Spectral gap of a quantum graph with 14 vertices and 18 wires

The wires are AB, AC, BG, BJ, CD, CK, DE, DF, DG, EG, EL, FM, HI, HJ, IJ, IN of length 1; AD, FH of length 3. The Hamiltonian is −d²/dx², with ψ continuous and outgoing slopes that add up to zero at each vertex, so λ₁ = 0. Bound the gap λ₂. Which wire's length matters most?

Bounds are rounded outwards (lower ones down, upper ones up). Percentages and ratios come from the printed bounds.

Cutting CK, EL, FM or IN disconnects the graph, so rearrangement compares it only with an interval of the same length 22 (Nicaise): λ₂ ≥ π²/484 ≥ 0.0203.

From above, take ψ linear on each wire, with A = −4, B = 0, C = −5, D = −4, E = −5, F = −1, G = −3, H = 9, I = 10, J = 7, K = −6, L = −5, M = −1, N = 11.

wire | ℓ | ∫ψ′² | ∫ψ | ∫ψ²
AB | 1 | 16 | −2 | 16/3
AC | 1 | 1 | −9/2 | 61/3
AD | 3 | 0 | −12 | 48
BG | 1 | 9 | −3/2 | 3
BJ | 1 | 49 | 7/2 | 49/3
CD | 1 | 1 | −9/2 | 61/3
CK | 1 | 1 | −11/2 | 91/3
DE | 1 | 1 | −9/2 | 61/3
DF | 1 | 9 | −5/2 | 7
DG | 1 | 1 | −7/2 | 37/3
EG | 1 | 4 | −4 | 49/3
EL | 1 | 0 | −5 | 25
FH | 3 | 100/3 | 12 | 73
FM | 1 | 0 | −1 | 1
HI | 1 | 1 | 19/2 | 271/3
HJ | 1 | 4 | 8 | 193/3
IJ | 1 | 9 | 17/2 | 73
IN | 1 | 1 | 21/2 | 331/3
all | 22 | 421/3 | 3/2 | 1910/3

With its mean removed, λ₂ ≤ (421/3)/(1910/3 − (3/2)²/22) = 37048/168053 ≤ 0.2205.

On all such functions, ∫ψ′² − 0.21∫ψ² has the diagonal (1.983, 2.79, 2.79, 3.843, 2.79, 1.983, 2.79, 1.983, 2.79, 2.79, 0.93, 0.93, 0.93, 0.93) and the off-diagonals −1.035 for ℓ = 1 and −0.4383 for ℓ = 3. Of its pivots 1.98, 2.25, 2.12, 2.90, 2.42, 1.56, 0.477, 1.78, 2.19, −1.41, 1.13, 0.700, 0.490, 0.037, one is negative, so these functions' gap exceeds 0.21. The rest of a general ψ vanishes at the vertices, adds its energy without a cross term, and costs at least π²/9. By Cauchy–Schwarz, 1/λ₂ ≤ 1/0.21 + 9/π², so λ₂ ≥ 0.1762. Dividing the wires into equal elements, the same two arguments give:

length | nodes | lower | upper | width/upper | time
1 | 18 | 0.2072 | 0.2117 | 2.1% | 2 ms
1/2 | 40 | 0.2078 | 0.2090 | 0.57% | 2 ms
1/4 | 84 | 0.20799 | 0.20828 | 0.14% | 5 ms
1/8 | 172 | 0.208036 | 0.208105 | 0.033% | 20 ms

On a wire of length ℓ, a solution of energy k² is fixed by its end values, which allows an exact count. The number of levels below k² is Σ⌊kℓ/π⌋ plus the number of negative Gaussian pivots of the vertex matrix with diagonal Σ cot kℓ and off-diagonals −1/sin kℓ.

Here every kℓ is below π, so only the pivots count.

k | pivots, A to N | count
0.45612 | 4.28, 4.91, 4.62, 6.18, 5.28, 3.32, 0.807, 3.67, 4.71, −5.57, 2.15, 1.46, 1.03, 3.6×10⁻⁵ | 1
0.45613 | 4.28, 4.91, 4.62, 6.18, 5.28, 3.32, 0.807, 3.67, 4.71, −5.58, 2.15, 1.46, 1.03, −8.0×10⁻⁵ | 2

The count alone gives 0.2080454 ≤ λ₂ ≤ 0.2080546, and its lower bound is 10 times the first one.

Shortening a wire cannot lower λ₂. Here each in turn loses a length of 1/2.

wire | trial ψ at its vertices | new λ₂ ≥ | new λ₂ ≤ | change of midpoint
FH | −1, 9 | 0.22109 | 0.22110 | +6.3%
BJ | 0, 7 | 0.25637 | 0.25638 | +23%
AB | −4, 0 | 0.21992 | 0.21993 | +5.7%
BG | 0, −3 | 0.21767 | 0.21768 | +4.6%
DF | −4, −1 | 0.21947 | 0.21948 | +5.5%
IJ | 10, 7 | 0.22775 | 0.22776 | +9.5%
EG | −5, −3 | 0.21240 | 0.21242 | +2.1%
HJ | 9, 7 | 0.22138 | 0.22139 | +6.4%
AC | −4, −5 | 0.21254 | 0.21255 | +2.2%
CD | −5, −4 | 0.21202 | 0.21203 | +1.9%
CK | −5, −6 | 0.21246 | 0.21247 | +2.1%
DE | −4, −5 | 0.21158 | 0.21159 | +1.7%
DG | −4, −3 | 0.21106 | 0.21107 | +1.4%
HI | 9, 10 | 0.22334 | 0.22335 | +7.4%
IN | 10, 11 | 0.22560 | 0.22561 | +8.4%
AD | −4, −4 | 0.21203 | 0.21204 | +1.9%
EL | −5, −5 | 0.21202 | 0.21203 | +1.9%
FM | −1, −1 | 0.20808 | 0.20809 | +0.02%

Among these, the largest rise is 23%, for BJ.